Two-sided bounds for a Dirac particle in the cut-off Coulomb potential

In the continuum in two dimensions (ħ = c = 1, unit mass), the radial Dirac equations are G′ + κG/r = (1 + E − V)F and F′ − κF/r = (1 − E + V)G, with V = −0.8/(r + 10). Bound the lowest level above −1 for κ = −1/2, κ = −3/2 and κ = 1/2. Errors are relative to the binding energy 1 − E.

Bounds are rounded outwards (lower ones down, upper ones up). Errors come from the printed numbers.

Eliminating F shows that Q = ∫[(G′ + κG/r)²/(1 + E − V) + (1 − E + V)G²] dr vanishes on an eigenfunction. Its denominator is positive for E > −1, as V ≤ 0. Completing the square with any guess y(r) for −F/G gives Q ≥ ∫(1 + y²)(L − E)G² dr, where L = V + (1 − y² + y′ − 2κy/r)/(1 + y²). So E ≥ inf L. Since Q falls as E rises, any G with Q < 0 at a trial energy under 1 puts a level below it (Talman's minimax). Averages are taken in G². From a simple start, and with coefficients from convex optimization, each step adds the term that does best and can be rounded and proved in interval arithmetic, with near ties going to the shorter formula. A few of the others, picked by rank, are compared with it, using unrounded and uncertified optima. The tables give L at a few radii, the lower bound's error, and the time to round and prove it. Errors are measured from the middle of a validated node count's interval.

Take κ = −1/2.
1. With y = 0.06, L = V + (0.9964 + 0.06/r)/1.0036 ≥ 0.9505, tightest at r ≈ 3.8.
2. Adding e^(−0.2r) removes 93% of the error. That gain would be 96% as large with r e^(−0.05r) and 54% with r/(1 + r²). With y = 0.088 − 0.0868e^(−0.2r), y′ + y/r = 0.088/r + 0.01736(r − 5)e^(−0.2r)/r and L ≥ 0.95783, tightest at r ≈ 0.95 and 6.6.
3. Adding r e^(−0.1r) removes 75% of the error. That gain would be 89% as large with r/(10 + r) and 2.4% with r/√(4 + r²). With y = 0.1275 − 0.125e^(−0.2r) − 0.008r e^(−0.1r), y′ + y/r = 0.1275/r + 0.025(r − 5)e^(−0.2r)/r + 0.0008(r − 20)e^(−0.1r) and L ≥ 0.95824, tightest at r ≈ 1.7 and 7.1.
4. Adding r/(100 + r²) removes 70% of the error. That gain would be 44% as large with e^(−r) and 12% with r/(10 + r). With y = 0.131 − 0.1306e^(−0.2r) − 0.00498r e^(−0.1r) − 0.2665r/(100 + r²), y′ + y/r = 0.131/r + 0.02612(r − 5)e^(−0.2r)/r + 0.000498(r − 20)e^(−0.1r) − 53.3/(100 + r²)² and L ≥ 0.958336, tightest at r ≈ 0.73, 5.9 and 28.
A node count gives 0.9583772 < E < 0.9583773.
step | L(0.7) | L(2.8) | L(6.1) | L(11) | L(20) | error | time
1 | 1.0035 | 0.9517 | 0.9529 | 0.9602 | 0.9691 | 19% | 10 ms
2 | 0.95792 | 0.95815 | 0.95785 | 0.95869 | 0.96311 | 1.3% | 90 ms
3 | 0.95910 | 0.95832 | 0.95826 | 0.95840 | 0.95876 | 0.33% | 0.2 s
4 | 0.958337 | 0.958441 | 0.958336 | 0.958375 | 0.958365 | 0.099% | 0.3 s
G = √r e^(−0.13r) has ⟨V⟩ ≈ −0.048904 and ⟨0.13²/(1.9596 − V)⟩ ≈ 0.008415, whose sum is below −0.0404, so E ≤ 0.9596 (2.9%). G = √r e^(−0.19√(r² + 36)) has ⟨V⟩ ≈ −0.05029863 and ⟨(0.19r/√(36 + r²))²/(1.958402 − V)⟩ ≈ 0.00869975, whose sum is below −0.041598, so E ≤ 0.958402 (0.059%). The Schrödinger equation gives about 0.95838682, rest mass included, which only the node count excludes.

Take κ = −3/2. As V ≥ −0.8/r, E ≥ √(1 − (0.8/1.5)²) ≥ 0.845 (489%).
1. With y = 0.07, L = V + (0.9951 + 0.21/r)/1.0049 ≥ 0.9711, tightest at r ≈ 10.
2. Adding e^(−0.1r) removes 96% of the error. That gain would be 98% as large with 1/(10 + r). With y = 0.09 − 0.076e^(−0.1r), y′ + 3y/r = 0.27/r + 0.0076(r − 30)e^(−0.1r)/r and L ≥ 0.97358, tightest at r ≈ 6.5 and 18.
3. Adding r/(10 + r) removes 54% of the error. That gain would be 78% as large with r/(25 + r²). With y = 0.02 − 0.0126e^(−0.1r) + 0.0933r/(10 + r), y′ + 3y/r = 0.06/r + 0.00126(r − 30)e^(−0.1r)/r + 0.0933(40 + 3r)/(10 + r)² and L ≥ 0.973643, tightest at r ≈ 8.0 and 24.
A node count gives 0.97369662 < E < 0.97369663.
step | L(3) | L(7.8) | L(13) | L(20) | L(30) | error | time
1 | 0.9984 | 0.9721 | 0.9715 | 0.9740 | 0.9772 | 9.9% | 10 ms
2 | 0.97548 | 0.97361 | 0.97364 | 0.97361 | 0.97418 | 0.44% | 50 ms
3 | 0.97500 | 0.973644 | 0.973671 | 0.973654 | 0.973665 | 0.20% | 0.2 s
G = r^(3/2) e^(−0.14r) has ⟨V⟩ ≈ −0.0356667 and ⟨0.14²/(1.97409 − V)⟩ ≈ 0.0097527, whose sum is below −0.02591, so E ≤ 0.97409 (1.5%). G = r^(3/2) e^(−0.178√(r² + 100)) has ⟨V⟩ ≈ −0.035725597 and ⟨(0.178r/√(100 + r²))²/(1.9737018 − V)⟩ ≈ 0.009427338, whose sum is below −0.0262982, so E ≤ 0.9737018 (0.020%).

Take κ = 1/2.
1. With y = −0.97/r + 0.07, y′ − y/r = 1.94/r² − 0.07/r and L ≥ 0.9708, tightest at r ≈ 11.
2. Adding e^(−0.1r) removes 96% of the error. That gain would be 99.6% as large with r/(5 + r). With y = −0.973/r + 0.089 − 0.0772e^(−0.1r), y′ − y/r = 1.946/r² − 0.089/r + 0.00772(10 + r)e^(−0.1r)/r and L ≥ 0.97348, tightest at r ≈ 6.9 and 17.
3. Adding r/(10 + r) removes 58% of the error. That gain would be 85% as large with e^(−0.5r). With y = −0.9739/r + 0.02 − 0.015e^(−0.1r) + 0.09236r/(10 + r), y′ − y/r = 1.9478/r² − 0.02/r + 0.0015(10 + r)e^(−0.1r)/r − 0.09236r/(10 + r)² and L ≥ 0.97355, tightest at r ≈ 8.3 and 21.
A node count gives 0.97360043 < E < 0.97360044.
step | L(3) | L(7.7) | L(13) | L(20) | L(30) | error | time
1 | 0.9985 | 0.9721 | 0.9713 | 0.9738 | 0.9770 | 11% | 40 ms
2 | 0.97549 | 0.97349 | 0.97351 | 0.97353 | 0.97416 | 0.46% | 0.1 s
3 | 0.97486 | 0.973553 | 0.973565 | 0.973551 | 0.973600 | 0.19% | 0.2 s
G = r^(3/2) e^(−0.14r) has ⟨V⟩ ≈ −0.0356667 and ⟨(2/r − 0.14)²/(1.97398 − V)⟩ ≈ 0.0096462, whose sum is below −0.02602, so E ≤ 0.97398 (1.4%). G = r^(3/2) e^(−0.18√(r² + 100)) has ⟨V⟩ ≈ −0.035882592 and ⟨(2/r − 0.18r/√(100 + r²))²/(1.9736059 − V)⟩ ≈ 0.009488422, whose sum is below −0.0263941, so E ≤ 0.9736059 (0.021%).

Without the node counts, the best bounds above put E(−3/2) − E(−1/2) between 0.01524 and 0.01537, and E(1/2) − E(−3/2) between −0.00016 and −0.00003, which fixes the sign of this spin–orbit splitting.